Three strictly correlated electrons in a row of two Gaussian dots

On a continuous line, the density ρ is a sum of normalized peaks, with weights 2.1 for exp(−2x²) and 0.9 for exp(−2(x − 2)²). Pairs at distance d repel with w = 1/d. V is the least mean repulsion of any plan, a joint distribution of the three positions with density ρ.

Bounds on the repulsion are rounded outwards (lower ones down, upper ones up), but the terms of a sum to the nearest. Gaps come from the printed numbers.

Let N(x) be the mean number to the left of x. For falling, convex w, Seidl's plan is optimal (Colombo, De Pascale and Di Marino): draw t uniformly from (0, 1), and put the electrons where N(x) = t, t + 1 and t + 2. It keeps the count in every interval as steady as whole numbers allow. Here the electrons' territories meet at x = −0.03 and 0.82.

To bound its energy, cut t into K equal slices. Since w is convex, a pair's mean repulsion in a slice is at least w at its mean distance (Jensen), and at most the chord of w there, drawn across all distances that the positions' ranges allow (w at the least, if they are unbounded). For K = 5, with the chords from unrounded positions:
t | ranges of the positions | mean positions | repulsion ≥ | ≤
0 to 0.2 | −∞ to −0.65, −0.03 to 0.09, 0.82 to 1.40 | −0.89, 0.03, 1.10 | 1.087 + 0.503 + 0.935 ≥ 2.52 | 3.34
0.2 to 0.4 | −0.65 to −0.44, 0.09 to 0.22, 1.40 to 1.79 | −0.54, 0.15, 1.61 | 1.449 + 0.465 + 0.685 ≥ 2.59 | 2.73
0.4 to 0.6 | −0.44 to −0.28, 0.22 to 0.36, 1.79 to 2.07 | −0.36, 0.28, 1.93 | 1.563 + 0.437 + 0.606 ≥ 2.60 | 2.71
0.6 to 0.8 | −0.28 to −0.15, 0.36 to 0.53, 2.07 to 2.38 | −0.216, 0.440, 2.219 | 1.524 + 0.411 + 0.562 ≥ 2.49 | 2.60
0.8 to 1 | −0.15 to −0.03, 0.53 to 0.82, 2.38 to ∞ | −0.09, 0.66, 2.67 | 1.333 + 0.362 + 0.498 ≥ 2.19 | 2.49

Averaging over the slices, with the last upper bound standing for V in gap/V:
K | V ≥ | V ≤ | gap/V | time
1 | 2.42 | no bound | – | 0.01 s
2 | 2.45 | 4.31 | 74% | <0.01 s
5 | 2.478 | 2.774 | 12% | 0.02 s
20 | 2.4968 | 2.5219 | 1.0% | 0.07 s
100 | 2.49817 | 2.50031 | 0.086% | 0.3 s
500 | 2.498298 | 2.498543 | 0.0098% | 1 s

The dual certificate is the Kantorovich potential u, whose slope at x is the leftward force from the other electrons when one is at x. With u(−∞) = 0, uncertified and from unrounded positions:
x | ρ | N(x) | the others | u′ | u
−1.25 | 0.074 | 0.013 | 0.0, 0.8 | 0.89 | 1.30
−1 | 0.23 | 0.048 | 0.0, 0.9 | 1.27 | 1.57
−0.75 | 0.54 | 0.140 | 0.1, 1.2 | 1.80 | 1.95
−0.5 | 1.0 | 0.333 | 0.2, 1.7 | 2.42 | 2.48
−0.25 | 1.5 | 0.648 | 0.4, 2.1 | 2.59 | 3.13
0 | 1.7 | 1.050 | −1.0, 0.9 | 0.13 | 3.62
0.25 | 1.5 | 1.452 | −0.4, 1.9 | −2.03 | 3.29
0.5 | 1.0 | 1.768 | −0.2, 2.3 | −1.92 | 2.77
0.75 | 0.58 | 1.965 | −0.1, 2.9 | −1.34 | 2.37
1 | 0.32 | 2.073 | −0.9, 0.0 | −1.30 | 2.01
1.25 | 0.31 | 2.147 | −0.7, 0.1 | −0.96 | 1.73
1.5 | 0.45 | 2.240 | −0.6, 0.1 | −0.75 | 1.52
1.75 | 0.64 | 2.377 | −0.5, 0.2 | −0.62 | 1.35
2 | 0.72 | 2.550 | −0.3, 0.3 | −0.54 | 1.21
2.25 | 0.63 | 2.722 | −0.2, 0.5 | −0.48 | 1.08
2.5 | 0.44 | 2.857 | −0.1, 0.6 | −0.42 | 0.97
2.75 | 0.23 | 2.940 | −0.1, 0.7 | −0.37 | 0.87
3 | 0.097 | 2.980 | 0.0, 0.8 | −0.31 | 0.79

Moving the peaks, with their shapes fixed (K = 200):
centres | V ≥ | V ≤
0, 1 | 3.5024 | 3.5035
0, 1.5 | 2.86028 | 2.86119
0, 3 | 2.15857 | 2.15934
0, 4 | 1.99962 | 2.00047